Band bottom of a body-centred tetragonal array of quantum dots with space group I4̄m2

A particle in the infinite continuum has H = −∇²/(4π²) + V. The cell is spanned by perpendicular vectors of lengths 1, 1 and 1.25, with the extra translation (1/2, 1/2, 1/2). With centres in fractional coordinates, V = −1.5 in a ball of radius 0.14 centred at (0, 0, 0); V = −0.8 in balls of radius 0.11 centred at (0, 1/4, 0.4), (0, 3/4, 0.4), (1/4, 0, 0.6) and (1/4, 1/2, 0.1); and V = 0 elsewhere. Bound its least energy E₀.

Bounds are rounded outwards (lower ones down, upper ones up), and each term in a sum's upper bound is rounded up. Percentage widths come from the printed numbers.

The balls fill f = 2×(4π/3)×0.14³/1.25 ≈ 0.01839 and 8×(4π/3)×0.11³/1.25 ≈ 0.035682 of the cell. So ⟨V⟩ ≈ −0.056131, its variance is σ² ≈ 0.06106, and −1.5 ≤ E₀ ≤ −0.0561. Wave vectors are listed in the reciprocal basis, so exp(2πi G·r) is periodic for integers G = (h, j, l) with h + j + l even, and |G|² = h² + j² + 0.64l². The ground state is periodic, and every wave but the constant has kinetic energy t = |G|² ≥ 1.64. Temple's bound is ⟨V⟩ − σ²/(1.64 − 1.5 − ⟨V⟩) ≥ −0.368. Capping all those t at 1.64 lowers H to 1.64 + V minus 1.64 times the projector on the constant. So E is a lower bound if 1.64 + V − E is positive, with harmonic mean at least 1.64. At E = −0.185 that mean is 1/(0.01839/0.325 + 0.035682/1.025 + 0.945928/1.825) ≈ 1.64012.

The Fourier coefficients are V(G) = Σ V f F S, where F = 3(sin x − x cos x)/x³ at x = 2π|G| × radius, and S is the mean of exp(−2πi G·r) over the centres. Let w sum |V(G)|² over a set of equivalent G, so that by Parseval the w total σ². Off the constant, H ≥ t − 1.5, so by the Schur complement any E below 0.14 with Σ w/(t − 1.5 − E) ≤ ⟨V⟩ − E is a lower bound. Try E = −0.081, with F and w calculated from unrounded values:

G | count | t | x | F | S | w | w/(t − 1.419) ≤
(1, 0, 1) | 8 | 1.64 | 1.13, 0.89 | 0.879, 0.924 | 1, −0.405 − 0.294i | 0.001954 | 0.00885
(1, 1, 0) | 4 | 2 | 1.24, 0.98 | 0.854, 0.908 | 1, 0 | 0.002218 | 0.00382
(0, 0, 2) | 2 | 2.56 | 1.41, 1.11 | 0.815, 0.883 | 1, 0.309 | 0.00183 | 0.00161
(2, 0, 0) | 4 | 4 | 1.76, 1.38 | 0.723, 0.822 | 1, 0 | 0.00159 | 0.00062
(1, 1, 2) | 8 | 4.56 | 1.88, 1.48 | 0.689, 0.798 | 1, 0 | 0.002889 | 0.00092
(2, 1, 1) | 16 | 5.64 | 2.09, 1.64 | 0.626, 0.755 | 1, 0.405 − 0.294i | 0.01146 | 0.00272
(2, 0, 2) | 8 | 6.56 | 2.25, 1.77 | 0.576, 0.720 | 1, 0.951i | 0.005076 | 0.00099
(1, 0, 3) | 8 | 6.76 | 2.29, 1.80 | 0.566, 0.712 | 1, 0.155 − 0.476i | 0.003559 | 0.00067

The remaining 0.0305, or 50% of σ², has t ≥ 8 and adds at most 0.00464. The total, 0.02484, is under ⟨V⟩ − E ≥ 0.02486, so E₀ ≥ −0.081, which beats −0.185.

Now keep all waves below t = Λ, and write [g] for a function's matrix in them. Schur's bound subtracts ([V²] − [V]²)/(Λ − 1.5 − E) from [V]. Capping the kinetic energy at Λ replaces [V] by [1/(Λ + V − E)]⁻¹ − Λ + E, since a positive g is at least [1/g]⁻¹. Either way, E is a lower bound if t plus that matrix has no eigenvalue below E.

waves | Λ | Ritz (upper) | Schur | capped | width/(⟨V⟩ − E₀) | time
1 | 1.64 | −0.05 | −0.23 | −0.19 | 1271% | 5 ms
15 | 4 | −0.059 | −0.086 | −0.082 | 209% | 6 ms
59 | 8 | −0.0652 | −0.0719 | −0.0711 | 54% | 17 ms
161 | 16 | −0.0665 | −0.0685 | −0.0684 | 17% | 91 ms
395 | 29 | −0.06704 | −0.06773 | −0.06771 | 6.1% | 0.8 s
1001 | 52.8 | −0.06715 | −0.06744 | −0.06743 | 2.5% | 12 s

So −0.06743 ≤ E₀ ≤ −0.06715. The table's percentages take ⟨V⟩ − E₀ as 0.011019. From 161 waves on, the width falls about as Λ^−1.6. The Ritz state has kinetic energy 0.014, and 3.3% and 3.9% of its weight in the two sets of balls, which fill 1.8% and 3.6%.

Second-order perturbation theory has Σw/t ≈ 0.00119 + 0.00111 + 0.00071 + 0.00040 + 0.00063 + 0.00203 + 0.00077 + 0.00053, plus at most 0.00382. Its energy, in [−0.0674, −0.0635], isn't placed on either side of E₀ by these bounds.

At other strengths:

V scaled by | ⟨V⟩ | capped, one wave | E₀ from 395 waves
−1 | 0.0561 | 0.0340 | [0.04861, 0.04900]
0.25 | −0.0140 | −0.0169 | [−0.01463, −0.01459]
1 | −0.0561 | −0.1850 | [−0.06771, −0.06704]
4 | −0.2245 | −4.4018 | [−1.027, −0.961]